Weighted clusters for the spin-1 XXZ model on a bond-depleted triangular lattice, J = (−0.2, 1, 0.5), Δ = −0.25

Spins 1 sit on an infinite triangular lattice with 4/9 of its bonds removed. Its 2D cell has three sites (A1, A2, B), and A2(−1,1) is A2 shifted by (−1,1) cells. Each cell's five bonds form three symmetry classes:
class 1, J₁ = −0.2: A1–A2, A1–A2(−1,1) (making chains)
class 2, J₂ = 1: A1–B(0,1), A2–B (making three-site paths)
class 3, J₃ = 0.5: A1–A2(−1,0) (making dimers)
H = Σ J (SˣᵢSˣⱼ + SʸᵢSʸⱼ + Δ SᶻᵢSᶻⱼ) counts each bond once, with Δ = −0.25 and ħ = 1. Bound the ground-state energy per site, e.

Bounds are rounded outwards (lower ones down, upper ones up), and the levels in the term-by-term sum down. Unless stated otherwise, gaps and percentages come from the printed numbers.

Let t₁, t₂, t₃ be the means of ⟨SˣSˣ + SʸSʸ⟩ over each class and z₁, z₂, z₃ those of ⟨SᶻSᶻ⟩ over each class. Then e = −(2/15)t₁ + (2/3)t₂ + (1/6)t₃ + (1/30)z₁ − (1/6)z₂ − (1/24)z₃. One bond splits by its total Sᶻ, with levels −0.025 ± √0.080625, −0.05, 0.2, −0.2, 0.05 in class 1; 0.125 ± √2.015625, 0.25, −1, 1, −0.25 in class 2; 0.0625 ± √(129/256), 0.125, −0.5, 0.5, −0.125 in class 3. Term by term, e ≥ −(2/3) × 0.309 − (2/3) × 1.2948 − (1/3) × 0.6474 = −1.2850.

Any state bounds e from above. These repeat a unit along the given cell vectors, perhaps with commuting or disjoint gates on top, so that interval arithmetic can evaluate them on the infinite lattice.
optimized unit | repeated by | e ≤
twelve unentangled spins | (2,2) (1,−1) | −0.8589
twelve spins with 20 commuting gates exp(−iθSᶻSᶻ), one a bond, in local axes | (2,2) (1,−1) | −0.8969
two 6-site clusters | (2,2) (1,−1) | −0.9091
two 6-site clusters joined by two 3-site gates | (2,2) (1,−1) | −0.9132

For Anderson's cluster bound, spread one cell's total couplings, −0.4 for t₁, 2 for t₂, 0.5 for t₃, 0.1 for z₁, −0.5 for z₂ and −0.125 for z₃, over the matching terms in a cluster, to make an operator W. Averaged over its symmetry copies, ⟨W⟩ = 3e in the ground state, so e ≥ λ/3 for its lowest eigenvalue λ. The weights can be tuned, and other terms added with weights that cancel over equivalent places, since neither changes that average. These are four of 27 clusters tried with tuned weights, each the best trade-off of bound and simplicity in its size range, except III, picked as a weaker contrast:
I, a pentagon: A1, A2, B, A1(0,−1), A2(−1,0)
II, a pentagon with two of its eight neighbours: A1, A2, B, A1(0,−1), A2(−1,0), A1(1,0), A2(−1,−1)
III, B with its two neighbours and four further sites: B, A2, A1(0,−1), A1, A2(−1,0), A2(0,−1), A1(1,−1)
IV, B with its two neighbours and six further sites: B, A2, A1(0,−1), A1(1,0), A2(−1,−1), A1, A2(−1,0), A2(0,−1), A1(1,−1)

The table has certified lower bounds on e, with the number of free weights in brackets. The gap is from a row's best bound to the best trial state's energy, relative to that energy's magnitude, 0.9132.
cluster | sites | bonds by class | equal weights | tuned weights | added one- and two-site terms | added three-site terms | gap | seconds
I | 5 | 2+2+1 | −0.9998 | none free | −0.9996 (1) | none free | 9.5% | 0.3
II | 7 | 2+2+3 | −0.9651 | −0.9503 (2) | −0.9392 (8) | −0.9391 (22) | 2.8% | 1
III | 7 | 4+2+2 | −0.9968 | none free | −0.9965 (1) | none free | 9.1% | 0.6
IV | 9 | 4+2+4 | −0.9550 | −0.9473 (2) | −0.9372 (8) | not run | 2.6% | 6
On IV, tuned weights close 18% of the gap from −0.9550 and added one- and two-site terms 24%.

Number the sites of II from 1 to 7. Each row's terms share its weight evenly.
for | terms | equal weight | mean in a ground state of that W | tuned weight
t₁ | 1–2, 4–5 | −0.4 | 0.604 | −0.4
t₂ | 2–3, 3–4 | 2 | −1.144 | 2
t₃ | 1–5 | 1/6 | −0.726 | 0.37
t₃ | 2–6, 4–7 | 1/3 | −1.033 | 0.13
z₁ | 1–2, 4–5 | 0.1 | −0.100 | 0.1
z₂ | 2–3, 3–4 | −0.5 | −0.182 | −0.5
z₃ | 1–5 | −1/24 | −0.284 | −0.35
z₃ | 2–6, 4–7 | −1/12 | −0.075 | 0.225
Equal weights let t₃ be −1.033 on 2–6 but −0.726 on the equivalent 1–5. Tuning gives these two terms the weights 0.065 and 0.37, and both means become −0.998 in a mixture of the tuned W's lowest states. For total Sᶻ = 0, 1, 2, 3, 4, W's lowest levels are −2.8508, −2.8477, −2.8484, −2.8379, −2.7640, and no other sector goes below the least of them. With these rounded weights, interval Cholesky factorization proves W ≥ −2.8509, so e ≥ −0.9503.

That optimum still tells apart operators that the lattice makes equivalent. Added terms equalize the sets (a), (b) and (c) in turn, each the best of up to four tried, using four of the six further free weights.
set | added terms | mean just before its turn | weight
(a) | SˣSˣ + SʸSʸ on 1–4, 2–5 | 0.069 | 0.185
(a) | SˣSˣ + SʸSʸ on 1–6, 5–7 | −0.350 | −0.185
(b) | (Sᶻ₁)², (Sᶻ₅)² | 0.301 | −0.015
(b) | (Sᶻ₂)², (Sᶻ₄)² | 0.463 | 0.096
(b) | (Sᶻ₆)², (Sᶻ₇)² | 0.391 | −0.081
(c) | Sᶻ₁Sᶻ₄, Sᶻ₂Sᶻ₅ | −0.009 | 0.041
(c) | Sᶻ₁Sᶻ₆, Sᶻ₅Sᶻ₇ | −0.097 | −0.041
The eight earlier weights are now −0.4, 2, −0.006, 0.506, 0.1, −0.5, −0.001, −0.124. With this rounding, W ≥ −2.8182, so e ≥ −0.9394, a gain of 0.0109. With unrounded weights, the three steps bring 79%, 15% and 6% of the gain. The table's −0.9392 comes from a separate certificate, with all eight free weights tuned to seven decimals.

The best lower bound is the table's entry for IV with added one- and two-site terms, whose certificate isn't printed. So −0.9372 ≤ e ≤ −0.9132, which is 0.0543 to 0.0783 below the unentangled state's −0.8589. Diagonalizing 9 sites with periods (1,1) (1,−2) gives an uncertified −0.7105, which the upper bound rules out for the infinite lattice.
uncertified mean | optimum of cluster IV | best trial state | difference × coefficient in e
t₁ | 0.2485 | 0.2620 | −0.0018
t₂ | −1.1465 | −1.1220 | 0.0163
t₃ | −1.0475 | −0.9638 | 0.0140
z₁ | −0.0116 | 0.0000 | 0.0004
z₂ | −0.1817 | −0.1625 | −0.0032
z₃ | −0.1202 | −0.0785 | −0.0017
The last column adds up to 0.0240, which is cluster IV's gap.

Retuning cluster II, without added terms, at other values of Δ gives these bounds, beside some of its uncertified means:
Δ | e ≥ | z₁ | z₂ | z₃
−0.85 | −0.8926 | −0.21 | −0.07 | −0.03
−0.65 | −0.9030 | −0.15 | −0.14 | −0.04
−0.45 | −0.9232 | −0.07 | −0.18 | −0.08
−0.05 | −0.9817 | −0.03 | −0.22 | −0.14
0.15 | −1.0176 | −0.02 | −0.25 | −0.17
0.55 | −1.1057 | 0.02 | −0.32 | −0.22
Used as a trial state at another Δ, the original ground state has energy e + (−(2/15)z₁ + (2/3)z₂ + (1/6)z₃)(Δ + 0.25), which can't be below that row's bound. Since e ≤ −0.9132, Δ = 0.55 gives −(2/15)z₁ + (2/3)z₂ + (1/6)z₃ ≥ (−1.1057 + 0.9132)/0.8 ≥ −0.241 and Δ = −0.85 gives −(2/15)z₁ + (2/3)z₂ + (1/6)z₃ ≤ (−0.8926 + 0.9132)/(−0.6) ≤ −0.034.